The magnetization curve of the spin-(½, 1, 1) XX AB₂ chain

Each cell n ∈ ℤ has spins aₙ, bₙ and cₙ of lengths ½, 1 and 1 (ħ = 1), and

H = H₀ − h Sᶻ_total, with H₀ = Σₙ [aˣₙbˣₙ + aʸₙbʸₙ + aˣₙcˣₙ + aʸₙcʸₙ + bˣₙaˣₙ₊₁ + bʸₙaʸₙ₊₁ + cˣₙaˣₙ₊₁ + cʸₙaʸₙ₊₁].

Bound M, the ground state's Sᶻ per cell, for h ≥ 0.

Bounds on energies, M and h are rounded outwards (lower ones down, upper ones up). Widths come from the printed bounds.

Let e(h) be the ground-state energy per cell. At h = 1.4, the translates of

K = 0.5 (aˣ₁bˣ₁ + aʸ₁bʸ₁) + 0.5 (aˣ₂bˣ₂ + aʸ₂bʸ₂) + 0.5 (aˣ₁cˣ₁ + aʸ₁cʸ₁) + 0.5 (aˣ₂cˣ₂ + aʸ₂cʸ₂) + bˣ₁aˣ₂ + bʸ₁aʸ₂ + cˣ₁aˣ₂ + cʸ₁aʸ₂ − 0.2 aᶻ₁ − 1.2 aᶻ₂ − 1.1 bᶻ₁ − 0.3 bᶻ₂ − 1.1 cᶻ₁ − 0.3 cᶻ₂

add up to H. The lowest sectors of K begin at −3.611 for total Sᶻ = 2 (40 states), −3.803 for 3 (19), −3.807 for 4 (6) and −3.5 for 5 (1). So e(1.4) ≥ −3.807.

Below, L ≤ e comes in the same way from clusters of up to eight spins, with optimized weights. These are separate certificates, which are not printed, and L(1.4) = −3.784 improves on the bound from K. A matrix-product state with ⟨H₀⟩ ≤ ε and magnetization m (both rounded safely) gives e ≤ U = ε − hm, rounded up. Reversing all spins shows that M ≥ 0 for h > 0. A ground state at h is a trial state at h′, so (h′ − h)M ≤ U(h) − L(h′), and the best h′ on each side gives the last column. A cluster certificate proves M = 2.5 for h > 2.001.

h | ε | m | U | L | proved M
0 | −2.1681 | 0 | −2.1681 | −2.206 | within ±0.40
0.2 | −2.1259 | 0.4264 | −2.2111 | −2.247 | 0.02 to 0.80
0.4 | −2.0124 | 0.808 | −2.3356 | −2.37 | 0.44 to 1.17
0.6 | −1.8575 | 1.1204 | −2.5297 | −2.568 | 0.79 to 1.46
0.8 | −1.6896 | 1.3618 | −2.779 | −2.826 | 1.05 to 1.64
1 | −1.5576 | 1.5118 | −3.0694 | −3.111 | 1.25 to 1.79
1.2 | −1.3732 | 1.6796 | −3.3887 | −3.435 | 1.40 to 1.92
1.4 | −1.1642 | 1.8405 | −3.7409 | −3.784 | 1.57 to 2.07
1.6 | −0.9244 | 2.0002 | −4.1247 | −4.153 | 1.72 to 2.19
1.8 | −0.6297 | 2.1733 | −4.5416 | −4.573 | 1.94 to 2.30
2 | 0.00001 | 2.5 | −4.99999 | −5.00001 | 2.13 to 2.5
2.2 | 0 | 2.5 | −5.5 | −5.5 | 2.5

The trial magnetization rises at every step of this grid until it saturates.

At h = 1, the rows 0.6 and 1.4 give (−2.568 + 3.0694)/0.4 ≤ M ≤ (−3.0694 + 3.784)/0.4. That interval depends on the cluster (a run of sites in the order a₁, b₁, c₁, a₂, …) as follows. The row a₁…c₂ beats the −3.807 of K on the same cluster, because K has simple weights in place of the optimal ones.

best of up to three clusters of each length, by the sum of both L | L(0.6) | L(1.4) | M(1) | width, as a part of saturation | time
a₁…a₂ | −2.827 | −3.907 | 0.60 to 2.10 | 60% | 0.04 s
b₁…c₂ | −2.627 | −3.907 | 1.10 to 2.10 | 40% | 0.07 s
a₁…c₂ | −2.602 | −3.803 | 1.16 to 1.84 | 27% | 0.1 s
a₁…a₃ | −2.59 | −3.789 | 1.19 to 1.80 | 24% | 0.2 s
first table (up to 8 spins) | −2.568 | −3.784 | 1.25 to 1.79 | 22% | 0.6 s

The rounded table can't prove an exactly flat plateau, but it limits how wide one can be. A state of magnetization M has ⟨H₀⟩ ≥ L + hM for every row of the first table. To be a ground state it must lie at or below every trial energy, which is possible only between the fields listed here for chosen values of M.

M | ⟨H₀⟩ ≥ | lowest h | highest h
1/2 | −2.147 | (−2.147 + 2.1681)/0.5 ≥ 0.04 | (−2.0124 + 2.147)/(0.808 − 0.5) ≤ 0.44
3/2 | −1.611 | (−1.611 + 1.8575)/(1.5 − 1.1204) ≥ 0.64 | (−1.1642 + 1.611)/(1.8405 − 1.5) ≤ 1.32